What does it cost to align the spins of Cm²⁰⁺?

The curium ion Cm²⁰⁺ has 76 electrons and a fixed nucleus, with H = Σᵢ(−½∇ᵢ² − 96/rᵢ) + W (continuum, nonrelativistic, atomic units), where W sums 1/rᵢⱼ over 2850 pairs. Bound the lowest energy E(S) at total spin S = 0, 6, 11, 17, 23, 28, 33, 37 and 38, and compare it with the ground state's, E₀.

Bounds, including those on the percentage cost of full polarization, are rounded outwards (lower ones down, upper ones up). Gaps and percentages come from the printed numbers.

The Hartree–Fock determinant [Xe] 4f¹⁴ 5d⁸ ³F gives E₀ ≤ −28264. A multiplet of spin S or more has a component with 38 + S electrons up and 38 − S down, which fill levels separately. Without W, shell n holds n² of each at −4608/n²:

S | up, by shell | down, by shell | Σ 1/(2n²) | E(S) ≥
0 | 1 + 4 + 9 + 16 + 8 | 1 + 4 + 9 + 16 + 8 | 108/25 | −39814
6 | 1 + 4 + 9 + 16 + 14 | 1 + 4 + 9 + 16 + 2 | 108/25 | −39814
11 | 1 + 4 + 9 + 16 + 19 | 1 + 4 + 9 + 13 | 3429/800 | −39503
17 | 1 + 4 + 9 + 16 + 25 | 1 + 4 + 9 + 7 | 135/32 | −38880
23 | 1 + 4 + 9 + 16 + 25 + 6 | 1 + 4 + 9 + 1 | 395/96 | −37920
28 | 1 + 4 + 9 + 16 + 25 + 11 | 1 + 4 + 5 | 283/72 | −36224
33 | 1 + 4 + 9 + 16 + 25 + 16 | 1 + 4 | 67/18 | −34304
37 | 1 + 4 + 9 + 16 + 25 + 20 | 1 | 59/18 | −30208
38 | 1 + 4 + 9 + 16 + 25 + 21 | 0 | 67/24 | −25728

This already excludes S = 38 for the ground state. Smearing the 76 electrons to Gaussians of width s lowers their repulsion, and their difference from a screening charge (charges q shaped like exp(−r²/a²)) has a positive Coulomb energy. Dropping that square gives Onsager's inequality W ≥ Σᵢu(rᵢ) − D, with u(r) = maxₛ[Σq erf(r/√(a² + s²))/r − 1/(√(2π)s)] and D = ΣΣqq′/√(π(a² + a′²)). That leaves independent electrons, whose lowest levels we add up. In −½∇² − 96/r + u with no condition on the spin, (q, a) = (3.3, 0.021), (13.4, 0.073), (32.8, 0.22), (26.1, 0.53) gives D ≤ 9605.16 and, per electron, the lower bounds 1s² −4083.83, 2s² −734.24, 2p⁶ −713.96, 3s² −202.52, 3p⁶ −192.10, 3d¹⁰ −172.08, 4s² −65.35, 4p⁶ −60.35, 4d¹⁰ −50.85, 4f¹⁴ −37.64, 5s² −26.56, 5p⁶ −24.44, 5d⁸ −20.56, so E₀ ≥ −19090.84 − 9605.16 ≥ −28696.

Refitting the screening for each S, and taking a determinant of that spin, brackets each excitation energy:

S | determinant | E(S) ≤ | E(S) ≥ | E(S) − E₀
0 | [Xe] 4f¹⁴ 5d⁸ | −28263 | −28696 | 0 to 433
6 | [Kr] 4d¹⁰ 4f¹⁴ 5s² 5p⁴ 5d⁵ 5f⁵ | −28234 | −28664 | 0 to 462
11 | [Kr] 4d¹⁰ 4f¹¹ 5s 5p³ 5d⁵ 5f⁷ 6s 6p² | −28146 | −28566 | 0 to 550
17 | [Kr] 4d⁸ 4f⁷ 5s 5p³ 5d⁵ 5f⁷ 5g⁵ 6s 6p³ | −27945 | −28348 | 0 to 751
23 | [Ar] 3d¹⁰ 4s² 4p³ 4d⁵ 4f⁷ 5s 5p³ 5d⁵ 5f⁷ 5g⁹ 6s 6p³ 6d² | −27643 | −28026 | 238 to 1053
28 | [Ar] 3d⁶ 4s 4p³ 4d⁵ 4f⁷ 5s 5p³ 5d⁵ 5f⁷ 5g⁹ 6s 6p³ 6d⁵ 6f² | −26850 | −27200 | 1064 to 1846
33 | [Ne] 3s 3p³ 3d⁵ 4s 4p³ 4d⁵ 4f⁷ 5s 5p³ 5d⁵ 5f⁷ 5g⁹ 6s 6p³ 6d⁵ 6f⁷ | −25782 | −26090 | 2174 to 2914
37 | 1s² 2s 2p³ 3s 3p³ 3d⁵ 4s 4p³ 4d⁵ 4f⁷ 5s 5p³ 5d⁵ 5f⁷ 5g⁹ 6s 6p³ 6d⁵ 6f⁷ 6g³ 7s | −22646 | −22887 | 5377 to 6050
38 | 1s 2s 2p³ 3s 3p³ 3d⁵ 4s 4p³ 4d⁵ 4f⁷ 5s 5p³ 5d⁵ 5f⁷ 5g⁹ 6s 6p³ 6d⁵ 6f⁷ 6g⁴ 7s | −18447 | −18651 | 9613 to 10249

Here are the certificates for four of these rows. For S = 17, (q, a) = (3.4, 0.021), (13.6, 0.074), (27.5, 0.21), (30.8, 0.59) and D ≤ 8889.57 (the unrounded sum of self-energies near 220, 997, 1437, 641 and cross terms near 678, 500, 200, 1895, 795, 1526). For S = 23, (q, a) = (2.9, 0.019), (11.4, 0.066), (24.8, 0.18), (36.1, 0.58) and D ≤ 8539.72 (the unrounded sum of self-energies near 177, 786, 1363, 896 and cross terms near 543, 448, 204, 1664, 796, 1663). For S = 33, (q, a) = (3.1, 0.02), (11.2, 0.069), (24.8, 0.24), (36.2, 0.68) and D ≤ 7129.02 (the unrounded sum of self-energies near 192, 725, 1022, 769 and cross terms near 545, 360, 186, 1255, 669, 1405). For S = 38, (q, a) = (3.1, 0.031), (11.9, 0.11), (28, 0.3), (32.8, 0.77) and D ≤ 6072.01 (the unrounded sum of self-energies near 124, 514, 1043, 557 and cross terms near 364, 325, 149, 1177, 566, 1254). Lower bounds on the filled levels:

subshell | S = 17 | S = 23 | S = 33 | S = 38
1s | 1↑ 1↓ −4096.48 | 1↑ 1↓ −4104.66 | 1↑ 1↓ −4159.01 | 1↑ −4266.92
2s | 1↑ 1↓ −748.21 | 1↑ 1↓ −756.62 | 1↑ 1↓ −803.12 | 1↑ −858.26
2p | 3↑ 3↓ −727.84 | 3↑ 3↓ −736.50 | 3↑ 3↓ −784.73 | 3↑ −847.99
3s | 1↑ 1↓ −215.77 | 1↑ 1↓ −222.55 | 1↑ −253.10 | 1↑ −275.77
3p | 3↑ 3↓ −205.45 | 3↑ 3↓ −212.41 | 3↑ −244.38 | 3↑ −269.50
3d | 5↑ 5↓ −185.75 | 5↑ 5↓ −193.09 | 5↑ −228.57 | 5↑ −257.25
4s | 1↑ 1↓ −74.55 | 1↑ 1↓ −79.06 | 1↑ −93.94 | 1↑ −103.46
4p | 3↑ 3↓ −69.62 | 3↑ −74.19 | 3↑ −89.54 | 3↑ −99.80
4d | 5↑ 3↓ −60.36 | 5↑ −65.10 | 5↑ −81.57 | 5↑ −92.64
4f | 7↑ −47.89 | 7↑ −52.95 | 7↑ −71.41 | 7↑ −82.26
5s | 1↑ −30.47 | 1↑ −32.19 | 1↑ −38.79 | 1↑ −42.66
5p | 3↑ −28.23 | 3↑ −29.93 | 3↑ −36.56 | 3↑ −40.63
5d | 5↑ −24.14 | 5↑ −25.78 | 5↑ −32.50 | 5↑ −36.68
5f | 7↑ −18.91 | 7↑ −20.47 | 7↑ −27.20 | 7↑ −31.02
5g | 5↑ −13.42 | 9↑ −14.87 | 9↑ −20.75 | 9↑ −23.90
6s | 1↑ −15.66 | 1↑ −16.25 | 1↑ −18.58 | 1↑ −20.01
6p | 3↑ −14.66 | 3↑ −15.23 | 3↑ −17.51 | 3↑ −18.96
6d | empty | 2↑ −13.40 | 5↑ −15.57 | 5↑ −16.97
6f | empty | empty | 7↑ −13.08 | 7↑ −14.22
6g | empty | empty | empty | 4↑ −11.01
7s | empty | empty | empty | 1↑ −11.35

So E(17) ≥ −19458.06 − 8889.57 ≥ −28348, E(23) ≥ −19485.60 − 8539.72 ≥ −28026, E(33) ≥ −18960.65 − 7129.02 ≥ −26090 and E(38) ≥ −12578.41 − 6072.01 ≥ −18651. As −28026 > −28264, every ground state of Cm²⁰⁺ has S ≤ 22. S = 17 is not excluded: its determinant is 319 above the best one, but its gap is 403. Between neighbouring rows the bounds prove E(23) < E(28), E(28) < E(33), E(33) < E(37) and E(37) < E(38).

Each gap, split by evaluating the steps in the determinant, against its exchange energy X (uncertified):

S | gap | smearing loss | dropped square | the rest | X | gap/X
0 | 433 | 189 | 241 | 3 | 446 | 0.97
6 | 430 | 187 | 239 | 4 | 447 | 0.96
11 | 420 | 182 | 235 | 3 | 442 | 0.95
17 | 403 | 174 | 227 | 2 | 435 | 0.93
23 | 383 | 163 | 217 | 3 | 434 | 0.88
28 | 350 | 148 | 199 | 3 | 417 | 0.84
33 | 308 | 127 | 178 | 3 | 408 | 0.75
37 | 241 | 96 | 143 | 2 | 377 | 0.64
38 | 204 | 75 | 127 | 2 | 353 | 0.58

From S = 0 to 38 the antiparallel pairs, which no Fermi hole keeps apart, go from 1444 to 0, and the smearing loss from 42% to 21% of X. Full polarization costs between 34.0% and 35.8% of the total binding energy.